Casimir inequalities for the spin-(½, 3/2) Heisenberg ladder with second-neighbour leg bonds

Each cell n ∈ ℤ has spins aₙ and bₙ of lengths ½ and 3/2 (ħ = 1), and

H = Σₙ [4 (aₙ·aₙ₊₁ + bₙ·bₙ₊₁ + aₙ·bₙ) + aₙ·aₙ₊₂ + bₙ·bₙ₊₂].

Bound the ground-state energy per cell, e, in exact rationals by adding angular momenta.

Bounds and percentage ranges are rounded outwards (lower ends down, upper ends up). The gap and percentages come from the printed bounds.

Averaged over n, let x = ⟨aₙ·aₙ₊₁⟩, y = ⟨bₙ·bₙ₊₁⟩, z = ⟨aₙ·bₙ⟩, u = ⟨aₙ·aₙ₊₂⟩ and v = ⟨bₙ·bₙ₊₂⟩, so that e = 4x + 4y + 4z + u + v. A block here is two groups of spins, with one coupling inside each and one between them. The pairs in a group of total length A add up to [A(A + 1) − Σs(s + 1)]/2, and groups of lengths A ≥ B have a scalar product in [−B(A + 1), AB]. A block's lowest level, averaged over its images under the lattice's symmetries, is a linear inequality on the means, and a linear program combines these.

Single bonds give x ≥ −3/4, y ≥ −15/4, z ≥ −5/4, u ≥ −3/4 and v ≥ −15/4, so e ≥ −3 − 15 − 5 − 3/4 − 15/4 = −55/2 = −27.5.

Blocks of three spins:
- a₁·(b₁ + a₂) ≥ −½×(2 + 1), so x + z ≥ −3/2 (the last optimum had −2).
- (a₁ + a₂ + a₃)² ≥ 3/4 (spin ½ or more) puts its three pairs' sum at or above (3/4 − 3×3/4)/2, so 2x + u ≥ −3/4 (was −9/4).
- With b₁ + b₃ of length 0, 1, 2 or 3, 2 b₂·(b₁ + b₃) + b₁·b₃ is at least 0 − 15/4 = −15/4, −5 − 11/4 = −31/4, −9 − 3/4 = −39/4 or −12 + 9/4 = −39/4, so 4y + v ≥ −39/4 (was −75/4).
Then e = 2(x + z) + (2x + u) + (4y + v) + 2z ≥ −3 − 3/4 − 39/4 − 5/2 = −16. An optimal point is x = −1/4, y = −9/4, z = −5/4, u = −1/4, v = −3/4. Such blocks of four, five or six gain nothing in x, y, z, u and v alone.

Bring in the uncoupled p = ⟨aₙ·bₙ₊₁ + bₙ·aₙ₊₁⟩/2, which must cancel in the end:
- With a₁ + b₂ + a₃ of length ½, 3/2 or 5/2, 5 a₂·(a₁ + b₂ + a₃) + a₁·b₂ + a₁·a₃ + b₂·a₃ is at least −15/4 − 9/4 = −6, −25/4 − 3/4 = −7 or −35/4 + 7/4 = −7, so 10x + 5z + u + 2p ≥ −7.
- With b₁ + a₂ + b₃ of length ½, 3/2, 5/2 or 7/2, 7 b₂·(b₁ + a₂ + b₃) + 3 (b₁·a₂ + b₁·b₃ + a₂·b₃) is at least −35/4 − 45/4 = −20, −105/4 − 27/4 = −33, −147/4 + 3/4 = −36 or −189/4 + 45/4 = −36, so 14y + 7z + 3v + 6p ≥ −36.
- With a₁ + a₃ of length 0 or 1, −2 b₂·(a₁ + a₃) + 3 a₁·a₃ is at least 0 − 9/4 = −9/4 or −3 + 3/4 = −9/4, so 3u − 4p ≥ −9/4.
- With b₁ + b₃ of length 0, 1, 2 or 3, −6 a₂·(b₁ + b₃) + b₁·b₃ is at least 0 − 15/4 = −15/4, −3 − 11/4 = −23/4, −6 − 3/4 = −27/4 or −9 + 9/4 = −27/4, so v − 12p ≥ −27/4.
Then e = (2/5)(10x + 5z + u + 2p) + (2/7)(14y + 7z + 3v + 6p) + (1/5)(3u − 4p) + (1/7)(v − 12p) ≥ −14/5 − 72/7 − 9/20 − 27/28 = −29/2 = −14.5. An optimal point is x = −17/100, y = −203/100, z = −5/4, u = −7/100, v = −63/100, p = 51/100.

All two-group blocks of up to six among nine consecutive spins (ordered a₁, b₁, a₂, …), with 13 unknowns, stay at −29/2. The uncoupled p was picked with hindsight, by trying subsets of the means in this program's certificate.

From above, take products of blocks in which two groups at full length are coupled to their least total spin. The projection theorem gives the moments, and a bond between blocks has their product. Periods of 1, 2, 3 and 4 cells were searched.
- Single spins, repeated every two cells: point a₁, b₂ up and b₁, a₂ down. Then x = −1/4, y = −9/4, z = −3/4, u = 1/4 and v = 9/4, so e ≤ −21/2 = −10.5.
- Pairs: nothing lower was found.
- Up to four spins, repeated every two cells: couple a₁ + b₂ (spin 2) with b₁ + a₂ (spin 2) to a singlet, so that, for example, ⟨a₁·a₂⟩ = −3/8, ⟨b₁·b₂⟩ = −27/8 and ⟨a₁·b₁⟩ = −9/8. Then x = (−3/8 + 0)/2 = −3/16, y = (−27/8 + 0)/2 = −27/16, z = −9/8, u = 0 and v = 0, so e ≤ −12.

Numerically, locally translation-invariant density matrices on 8 spins certify e ≥ −14.290 (2 s for the best cluster tried), and a matrix-product state of bond dimension 32 certifies e ≤ −14.206 (1 s). The gap between the rational bounds −29/2 and −12 is 2.50, about 18% of |e| ≈ 14.206. By the numerical bounds, the rational lower bound's own error is 8 to 12% of that gap.

The matrix-product state has x = −0.303, y = −2.571, z = −1.048, u = 0.134, v = 1.348 and p = 0.636 (uncertified). Its excess over −29/2, which includes its own error, is the sum of each inequality's slack times its multiplier:

inequality | slack | multiplier | product
10x + 5z + u + 2p ≥ −7 | 0.136 | 2/5 | 0.054
14y + 7z + 3v + 6p ≥ −36 | 0.530 | 2/7 | 0.151
3u − 4p ≥ −9/4 | 0.108 | 1/5 | 0.022
v − 12p ≥ −27/4 | 0.466 | 1/7 | 0.067

These products, from the rounded means, add up to 0.294.

With coupling J on the u and v bonds, e = 4x + 4y + 4z + Ju + Jv. Keep to coupled pairs. Other blocks then matter too, and give 2x + z ≥ −7/4, 2y + z ≥ −27/4, 2y + v ≥ −19/4, z + u ≥ −3/2, z + 2v ≥ −27/4, z + 2u ≥ −7/4, v ≥ −3 and u ≥ −1/2.

J | optimal x, y, z, u, v | e ≥
0 to 1 | −1/4, −11/4, −5/4, −1/4, 5/4 | −17 + J
1 to 2 | −1/4, −5/2, −5/4, −1/4, 1/4 | −16
2 to 6 | −1/4, −1, −5/4, −1/4, −11/4 | −10 − 3J
6 to 16 | −1/8, −7/8, −3/4, −1/2, −3 | −7 − (7/2)J